Free energy of a spin-1/2 Heisenberg cluster of seven sites

Quantum spins a, b, c, d, e, f, g of size 1/2 have H = ΣJ S·S′ = a·b + a·f + b·c + c·d + c·e + c·f + d·e + e·f + e·g. With ħ and Boltzmann's constant 1, bound F = −T ln Z at T = 1/2.

Bounds are rounded outwards (lower ones down, upper ones up), and the gaps between them come from the printed numbers.

There are 2⁷ = 128 states. With X = S(S + 1) = 3/4, the means mₙ of Hⁿ over them are m₁ = 0, m₂ = ΣJ²XX′/3 = (9×(3/4)²)/3 = 27/16 and, with two triangles, cde and cef, m₃ = (2/3)ΣΠ(JX) − ΣJ³XX′/6 = (2/3)(2×27/64) − (81/16)/6 = −9/32. Exact integer traces give the next ones as 1701/256, −1095/256, 151839/4096, −397047/8192.

Adding angular momenta, a·(b + f) ≥ −1, c·(b + d + f) ≥ −5/4 and e·(c + d + f + g) ≥ −3/2, so H ≥ −15/4. Parallel spins give the ceiling 9/4.

Z/128 is the mean over the spectrum of φ(x) = exp(−2x), whose derivatives alternate in sign. A Gauss, Radau or Lobatto rule replaces the spectrum by a few weighted nodes with the same first K moments. It fixes none, one or both of those two ends as nodes, and the others are the roots of an orthogonal polynomial. By Hermite's remainder it overestimates Z if it has a node at −15/4, and otherwise underestimates it.
K = 2: Radau gives (3/28) φ(−15/4) + (25/28) φ(9/20) ≈ 193.7 + 0.4, so F ≥ −5.061.
   Radau gives (3/4) φ(−3/4) + (1/4) φ(9/4) ≈ 3.361 + 0.003, so F ≤ −3.032.
K = 3: Lobatto gives (15/328) φ(−15/4) + (972/1271) φ(−1/3) + (47/248) φ(9/4) ≈ 82.68 + 1.49 + 0.002, so F ≥ −4.643.
   Gauss, from the roots of 48x² + 8x − 81, gives 0.4680 φ((−1 − 2√61)/12) + 0.5320 φ((−1 + 2√61)/12) ≈ 7.469 + 0.047, so F ≤ −3.434.
K = 4: Radau, from the roots of 752x² − 408x − 1029, gives (20/923) φ(−15/4) + 0.5658 φ(−0.9295) + 0.4125 φ(1.472) ≈ 39.18 + 3.63 + 0.02, so F ≥ −4.305.
   Radau, from the roots of 16x² + 24x − 11, gives 0.2732 φ((−3 − 2√5)/4) + 0.5978 φ((−3 + 2√5)/4) + (4/31) φ(9/4) ≈ 11.46 + 0.29 + 0.001, so F ≤ −3.657.
K = 5: Lobatto, from the roots of 1488x² + 1104x − 1399, gives 0.011455 φ(−15/4) + 0.3797 φ(−1.409) + 0.5002 φ(0.6672) + 0.1086 φ(9/4) ≈ 20.71 + 6.36 + 0.13 + 0.001, so F ≥ −4.078.
   Gauss, from the roots of 1536x³ + 1104x² − 5864x − 1431, gives 0.15900 φ(−2.2384) + 0.5625 φ(−0.2369) + 0.2785 φ(1.757) ≈ 13.98 + 0.90 + 0.01, so F ≤ −3.776.
K = 6: Radau, from the roots of x³ − 0.2339x² − 3.301x + 0.3719, gives 0.0070260 φ(−15/4) + 0.25586 φ(−1.761) + 0.51446 φ(0.1122) + 0.22265 φ(1.882) ≈ 12.70 + 8.66 + 0.41 + 0.01, so F ≥ −3.967.
   Radau, from the roots of x³ + 2.3330x² − 1.3964x − 2.0414, gives 0.087113 φ(−2.5672) + 0.4530 φ(−0.7823) + 0.3703 φ(1.016) + 0.08959 φ(9/4) ≈ 14.79 + 2.17 + 0.05 + 0.001, so F ≤ −3.842.

Twenty traces took <0.01 s. Gaps are relative to −T ln 128 − F, which is 1.46 at the last row's midpoint, and some odd K are skipped.
K | F ≥ | F ≤ | gap
6 | −3.967 | −3.842 | 8.6%
7 | −3.908 | −3.866 | 2.9%
8 | −3.892 | −3.878 | 0.96%
9 | −3.8846 | −3.8809 | 0.25%
10 | −3.88262 | −3.88172 | 0.062%
12 | −3.881907 | −3.881876 | 0.0021%
14 | −3.88188122 | −3.88188067 | 3.8×10⁻⁵%
For the lower bound at K = 6, the bond-by-bond floor −27/4 gives −4.775, and the floor −3.19 from a certified diagonalization gives −3.909.

The susceptibility has χT = tr M²e^(−H/T)/Z, with M = ΣSᶻ. The same rules bound that trace, on the spectrum weighted by M², and it is divided by the opposite bound on Z. The mean of M² over all states is ΣX/3 = 7/4, that of M²H is (2/9)ΣJXX′ = 9/8, and higher powers of H give 225/64, 285/64, 13931/1024, 38919/2048. With K = 12:
T | F ≥ | F ≤ | χT ≥ | χT ≤
2 | −10.129 | −10.128 | 1.266 | 1.267
1 | −5.674 | −5.673 | 0.935 | 0.936
1/2 | −3.882 | −3.881 | 0.551 | 0.553
1/4 | −3.390 | −3.384 | 0.28 | 0.32
1/8 | −3.38 | −3.27 | 0.10 | 1.07